Slowest relaxation of a stirred mixture of 3 species

N particles react by
2A ⇌ B + C, k = 3 forward, 1 back
A + B ⇌ A + C, k = 3 forward, 1 back
A + C ⇌ 2B, k = 2 forward, 6 back
A + C ⇌ 2C, k = 3 forward, 1 back
2B ⇌ B + C, k = 3 forward, 1 back
B + C ⇌ 2C, k = 3 forward, 1 back
at rates k·nn′/N, or k·n(n − 1)/N for like reactants. Bound the master equation's least nonzero decay rate Δ, over all compositions, as N → ∞.

All bounds are rounded outwards (lower ones down, upper ones up). The percentage width comes from the printed bounds.

Write dp/dt = −Hp/N. Detailed balance holds at A:B:C = 1:1:3, so H is similar to a sum of positive terms hᵢⱼ, one for each pair of particles. Two particles: H = [[6,0,0,0,−1,0], [0,3,−1,0,0,0], [0,−3,6,−12,0,−2], [0,0,−2,18,−1,0], [−6,0,0,−6,5,−2], [0,0,−3,0,−3,4]] on AA,AB,AC,BB,BC,CC. So a pair term has norm at most 20.218.

Upper bounds. The fractions obey a′ = −6a² − 5ac + 6b² + 2bc + c², b′ = 3a² − 3ab + 5ac − 15b² − 3bc + c², c′ = 3a² + 3ab + 9b² + bc − 2c². Near an equilibrium, linear observables are eigenfunctions up to an error of order 1/√N, so each nonzero eigenvalue x of the linearized dynamics is at least Δ. Its matrix is minus the Jacobian. For example, by composition A:B:C,
1:1:3 has [[27,−18,−3], [−18,42,−8], [−9,−24,11]]/5, x(x² − 16x + 54) = 0, so Δ ≤ 8 − √10 ≤ 4.83773.

Lower bounds. H² sums products of pair terms that coincide (≥ 0), share one particle (T) or are disjoint (R ≥ 0). If T + tR ≥ κH for n particles and some fixed t, averaging over the n-subsets of N particles gives T + tR(n − 3)/(N − 3) ≥ κH(N − 2)/(n − 2). For large N the left side is at most H², so Δ ≥ κ/(n − 2). For n = 3, κ is the least generalized eigenvalue away from the zero mode. On the class of connected states on which H acts:
AAA,AAB,AAC,ABB,ABC,ACC,BBB,BBC,BCC,CCC: H = [[18,0,0,0,−1,0,0,0,0,0], [0,12,−2,0,0,0,0,−2,0,0], [0,−6,18,−12,0,−2,0,0,−2,0], [0,0,−4,24,−2,0,0,0,0,0], [−18,0,0,−12,14,−4,−36,0,−2,0], [0,0,−6,0,−6,16,0,−12,0,−6], [0,0,0,0,−2,0,54,−2,0,0], [0,−6,0,0,0,−4,−18,28,−4,0], [0,0,−6,0,−3,0,0,−12,14,−6], [0,0,0,0,0,−6,0,0,−6,12]], T = [[216,0,0,6,−21,2,36,0,2,0], [0,102,−42,12,0,10,18,−58,10,0], [0,−126,228,−216,24,−48,0,54,−42,18], [18,12,−72,270,−44,10,36,0,10,0], [−378,0,48,−264,216,−84,−1584,96,−36,30], [54,90,−144,90,−126,210,432,−240,72,−108], [36,6,0,12,−88,16,1962,−118,6,0], [0,−174,54,0,48,−80,−1062,488,−104,30], [54,90,−126,90,−54,72,162,−312,184,−102], [0,0,54,0,45,−108,0,90,−102,132]], κ = 3.526
So Δ ≥ 3.52.

Lower bounds on Δ as n grows. Knabe's version uses only the n-particle gap ε and the pair term's norm, and the other columns are κ/(n − 2):
n | largest matrix | gap ε of H ≥ | Knabe (ε − 20.218)/(n − 2) | t = 0 | t = 1 | t = 100 | seconds
3 | 10 | 9.102 | none | 3.52 | 3.52 | 3.52 | 0.02
4 | 15 | 14.15 | none | 4.02 | 4.30 | 4.822 | 0.03
5 | 21 | 19.04 | none | 4.21 | 4.49 | 4.8302 | 0.03
7 | 36 | 28.75 | 1.7064 | 4.41 | 4.63 | 4.8340 | 0.03
10 | 66 | 43.29 | 2.884 | 4.54 | 4.71 | 4.8356 | 0.04
15 | 136 | 67.49 | 3.63 | 4.64 | 4.764 | 4.8365 | 0.08
25 | 351 | 115.8 | 4.15 | 4.72 | 4.796 | 4.83701 | 0.6

So 4.83701 ≤ Δ ≤ 4.83773, a width of 0.015% of the upper bound. A worst state (uncertified) at n = 25, t = 100 has mean composition 21:20:59%, against 20:20:60% for the best equilibrium above.